Intermediate Hamiltonians for a Woods–Saxon well

In the continuum in three dimensions, H = −21∇² + V(r), in MeV and fm, with V(r) = −50/(1 + e^((r − 3)/0.5)). Bound the lowest level E with ℓ = 0 and with ℓ = 1, by splitting off a solvable Coulomb Hamiltonian H₀ and projecting the rest on N functions. Errors, in brackets, are relative to the binding energy.

Bounds are rounded outwards (lower ones down, upper ones up), and the Sturmians' κ and Z in the safe direction. Errors come from the printed numbers.

Write H = H₀ + W with W > 0. By Cauchy–Schwarz, W ≥ Σ|i⟩(B⁻¹)ᵢⱼ⟨j| for any N functions, where Bᵢⱼ = ⟨i|1/W|j⟩. Bazley takes H₀'s lowest eigenstates, so the levels are bounded below by those of an N×N matrix, but capped at the first level of H₀ that is left out. Ritz's upper bound uses ⟨i|W|j⟩ in place of B⁻¹. Integrals and eigenvalues are enclosed in interval arithmetic, and errors are measured from the middle of a validated node count's interval. The tables give that matrix's lowest eigenvalue, the cap, and the resulting bounds.

For ℓ = 0, −30.20930 < E < −30.20929, and the next level is between −0.9318 and −0.9317. The base potential −98/r leaves W = 98/r − 50/(1 + e^(2r − 6)). H₀'s levels begin −343/3, −343/12 and −343/27, and its first two reduced radial functions are r e^(−7r/3) and (1 − 7r/6)r e^(−7r/6). In the first, ⟨1/W⟩ ≈ 0.01435893, whose inverse 69.6431 replaces ⟨W⟩ ≈ 179.297. For N = 2, with normalized functions, B ≈ [[0.01435893, −0.02076383], [−0.02076383, 0.1665177]] and B⁻¹ ≈ [[84.9632, 10.5944], [10.5944, 7.32644]].
N | matrix's lowest | cap | lower | Ritz | lower, next level
1 | −44.69 | −343/12 | −44.7 (48%) | 65.0 (315%) | −28.6 (2970%)
2 | −36.66 | −343/27 | −36.7 (21%) | −27.3 (9.6%) | −14.0 (1400%)
3 | −35.301 | −343/48 | −35.4 (17%) | −28.4 (6.0%) | −14.0 (1400%)
4 | −34.79 | −343/75 | −34.8 (15%) | −28.7 (5.0%) | −14.0 (1400%)
6 | −34.41 | −7/3 | −34.5 (14%) | −28.9 (4.3%) | −13.9 (1390%)

The deeper base −350/r, tuned for N = 6, has the levels −4375/3, −4375/12 and −4375/27. In its lowest state, ⟨1/W⟩ ≈ 0.000532624, whose inverse 1877.50 replaces ⟨W⟩ ≈ 2866.85. For N = 2, with normalized functions, B ≈ [[0.000532624, −0.000210537], [−0.000210537, 0.00233609]] and B⁻¹ ≈ [[1946.85, 175.457], [175.457, 443.879]].
N | matrix's lowest | cap | lower | Ritz | lower, next level
1 | 419.2 | −4375/12 | −365 (1110%) | 1409 (4760%) | −365 (39100%)
2 | 14.37 | −4375/27 | −163 (440%) | 42.0 (239%) | −163 (17400%)
3 | −27.88 | −4375/48 | −91.2 (202%) | −24.4 (19%) | −91.2 (9690%)
4 | −30.401 | −175/3 | −58.4 (93%) | −29.88 (1.1%) | −58.4 (6170%)
6 | −30.426 | −625/21 | −30.43 (0.73%) | −30.03 (0.59%) | −29.8 (3100%)
The cap sets the lower bound on E at N = 1, 2, 3 and 4.

Bound Coulomb states are not complete, but the Sturmians Sₙ, which are r e^(−κr) times Laguerre polynomials orthonormal in the weight 1/r, are. With a base −Z/r, they make H₀ + 21κ² diagonal, with entries 42κ(n + 1) − Z for n = 0, 1, …. Projecting W on Sₙ/r then proves E ≥ −21κ² if that diagonal plus B⁻¹ is positive, and no omitted entry is negative. Any Z ≥ 93 keeps W positive, and Z is taken about as large as the omitted entries allow. The Ritz column uses its own κ, at which −21κ² is its result. For N = 1, κ = 1.236 and Z = 103.8 give the entries −51.888 and 0.024, and B⁻¹ ≈ 51.8977 lifts the first to 0.0097. For N = 2, κ = 1.209 and Z = 152 give the entries −101.222, −50.444 and 0.334. Then B ≈ [[0.009289922, −0.002202424], [−0.002202424, 0.01158326]], and the sum [[11.5029, 21.4333], [21.4333, 39.9628]] has determinant 0.30.
N | κ | Z | lower | Sturmian Ritz | time
1 | 1.236 | 103.8 | −32.1 (6.3%) | −22.2 (27%) | 0.2 s
2 | 1.209 | 152 | −30.70 (1.6%) | −29.43 (2.6%) | 0.4 s
3 | 1.2014 | 201 | −30.32 (0.37%) | −29.53 (2.2%) | 0.7 s
4 | 1.20007 | 252 | −30.244 (0.11%) | −30.04 (0.56%) | 0.9 s
6 | 1.19951 | 352 | −30.2154 (0.020%) | −30.161 (0.16%) | 1.4 s
From below, three Sturmians beat the best result with six bound states.

For ℓ = 1, −14.6933 < E < −14.6932. With the base −98/r, H₀'s levels begin −343/12, −343/27 and −343/48, and its first two reduced radial functions are r²e^(−7r/6) and (1 − 7r/18)r²e^(−7r/9). In the first, ⟨1/W⟩ ≈ 0.1440513, whose inverse 6.94197 replaces ⟨W⟩ ≈ 19.1374. For N = 2, with normalized functions, B ≈ [[0.1440513, 0.005577486], [0.005577486, 0.06497908]] and B⁻¹ ≈ [[6.96512, −0.597852], [−0.597852, 15.4409]].
N | matrix's lowest | cap | lower | Ritz
1 | −21.64 | −343/27 | −21.7 (48%) | −9.4 (36%)
2 | −21.63 | −343/48 | −21.7 (48%) | −10.3 (30%)
3 | −21.63 | −343/75 | −21.7 (48%) | −10.7 (27%)
4 | −21.63 | −343/108 | −21.7 (48%) | −10.8 (26%)
6 | −21.62 | −343/192 | −21.7 (48%) | −10.9 (26%)

The deeper base −280/r, tuned for N = 6, has the levels −700/3, −2800/27 and −175/3. In its lowest state, ⟨1/W⟩ ≈ 0.003191134, whose inverse 313.368 replaces ⟨W⟩ ≈ 417.379. For N = 2, with normalized functions, B ≈ [[0.003191134, −0.001403820], [−0.001403820, 0.009376414]] and B⁻¹ ≈ [[335.463, 50.2249], [50.2249, 114.170]].
N | matrix's lowest | cap | lower | Ritz
1 | 80.03 | −2800/27 | −103.8 (606%) | 185 (1360%)
2 | −11.70 | −175/3 | −58.4 (297%) | −6.5 (56%)
3 | −14.70305 | −112/3 | −37.4 (155%) | −14.02 (4.6%)
4 | −14.7500 | −700/27 | −26.0 (77%) | −14.27 (2.9%)
6 | −14.7668 | −175/12 | −14.767 (0.50%) | −14.46 (1.6%)
The cap sets the lower bound on E at N = 1, 2, 3 and 4.

With Sturmians, the entries are 42κ(n + 2) − Z. For N = 1, κ = 0.906 and Z = 113 give the entries −36.896 and 1.156, and B⁻¹ ≈ 36.9503 lifts the first to 0.054. For N = 2, κ = 0.858 and Z = 144 give the entries −71.928, −35.892 and 0.144. Then B ≈ [[0.013848174, 0.00094906198], [0.00094906198, 0.0093010948]], and the sum [[0.79222, −7.4202], [−7.4202, 72.379]] has determinant 2.3.
N | κ | Z | lower | Sturmian Ritz | time
1 | 0.906 | 113 | −17.3 (18%) | −9.8 (33%) | 0.1 s
2 | 0.858 | 144 | −15.46 (5.2%) | −12.8 (13%) | 0.4 s
3 | 0.8434 | 177 | −14.94 (1.7%) | −13.3 (9.5%) | 0.5 s
4 | 0.84 | 211 | −14.82 (0.86%) | −14.29 (2.7%) | 0.8 s
6 | 0.83743 | 281 | −14.728 (0.24%) | −14.52 (1.2%) | 1.2 s
From below, six Sturmians beat the best result with six bound states.